Frustrating spins 1/2 on a 6-site fragment of the face-centred cubic lattice

All 6 sites have spin s = 1/2. H = Σ J Sᵢ·Sⱼ over 9 bonds:
J = 4 on 2–4, 3–5, 4–5, 5–6
J = 1 on 1–2, 2–3, 2–6
J = x on 2–5, 3–6
As x rises from 0, bound the first point x* at which the ground state's total spin changes.

Bounds are rounded outwards (lower ones down, upper ones up), and the intercepts and slopes of the states' lines are rounded up. Percentages come from the printed bounds.

Write H = A + xB. For x ≤ 0, Lieb–Mattis applies to the sublattices {1,3,4,6} and {2,5}, of spins 4×1/2 = 2 and 2×1/2 = 1, so S = 1. Let E be the lowest energy with S = 1, and F that of the other 3 sectors. Certified diagonalization (<0.1 s) gives, at x = 0:
S | multiplets | energy ≥ | slope ⟨B⟩ ≤
0 | 5 | −7.687 | 0.455
1 | 9 | −7.986 | 0.464
2 | 5 | −3.808 | 0.352
3 | 1 | 4.749 | 0.501

Split B into solvable pieces:
  S₂·S₅ ≥ −(1/2)×(1/2 + 1) = −0.75
  S₃·S₆ ≥ −(1/2)×(1/2 + 1) = −0.75
So B ≥ −0.75 − 0.75 = −1.5. By Weyl, F ≥ −7.687 − 1.5x while E's state at x = 0 gives E ≤ −7.985 + 0.464x, so x* ≥ 0.298/1.964 ≥ 0.151.

E and F are concave, so they lie above their chords and below their states' lines ⟨A⟩ + x⟨B⟩. The spin holds while one of E's lines is under F's chords, and has changed once one of F's lines is under E's chords. A coarse scan first finds the spin changed at x = 5, so start there.
x = 5: E ≥ −7.547 with line −0.152 − 1.478x, and F ≥ −7.751 (S = 0) with line −1.499 − 1.249x.
  −7.985 + 0.464x minus F's chord is −0.298 at 0 and 2.086 at 5, so x* ≥ 5×0.298/2.384 ≥ 0.62.
  −1.499 − 1.249x minus E's chord is 6.487 at 0 and −0.197 at 5, so x* ≤ 5×6.487/6.684 ≤ 4.86.
x = 3: E ≥ −6.655 with line −7.894 + 0.414x, and F ≥ −6.406 (S = 0) with line −7.562 + 0.386x.
  [0, 3] is safe: at worst, where two of E's lines meet at 0.091/0.05, −7.140 < −6.910.
  −7.894 + 0.414x minus F's chord is −0.246 at 3 and 1.927 at 5, so x* ≥ 3 + 2×0.246/2.173 ≥ 3.22.
  −1.499 − 1.249x minus E's chord is 1.409 at 3 and −0.197 at 5, so x* ≤ 3 + 2×1.409/1.606 ≤ 4.76.
x = 4: E ≥ −6.259 with line −7.758 + 0.375x, and F ≥ −6.751 (S = 0) with line −3.749 − 0.749x.
  −7.894 + 0.414x minus F's chord is −0.246 at 3 and 0.513 at 4, so x* ≥ 3 + 1×0.246/0.759 ≥ 3.32.
  −3.749 − 0.749x minus E's chord is 0.659 at 3 and −0.486 at 4, so x* ≤ 3 + 1×0.659/1.145 ≤ 3.58.
x = 3.5: E ≥ −6.452 with line −7.839 + 0.397x, and F ≥ −6.412 (S = 0) with line −4.234 − 0.622x.
  [3, 3.5] is safe: at worst, at 3.5, −6.449 < −6.412.
  −7.839 + 0.397x minus F's chord is −0.0375 at 3.5 and 0.5 at 4, so x* ≥ 3.5 + 0.5×0.0375/0.5375 ≥ 3.5348.
  −4.234 − 0.622x minus E's chord is 0.041 at 3.5 and −0.463 at 4, so x* ≤ 3.5 + 0.5×0.041/0.504 ≤ 3.5407.

So 3.5348 ≤ x* ≤ 3.5407. The width is 0.17% of the lower end, and Weyl's bound reached 4.3% of that end. Classical spins start to cant near 2.50. Further diagonalization finds a ground state with S = 0 at x = 3.55, 5 and 10.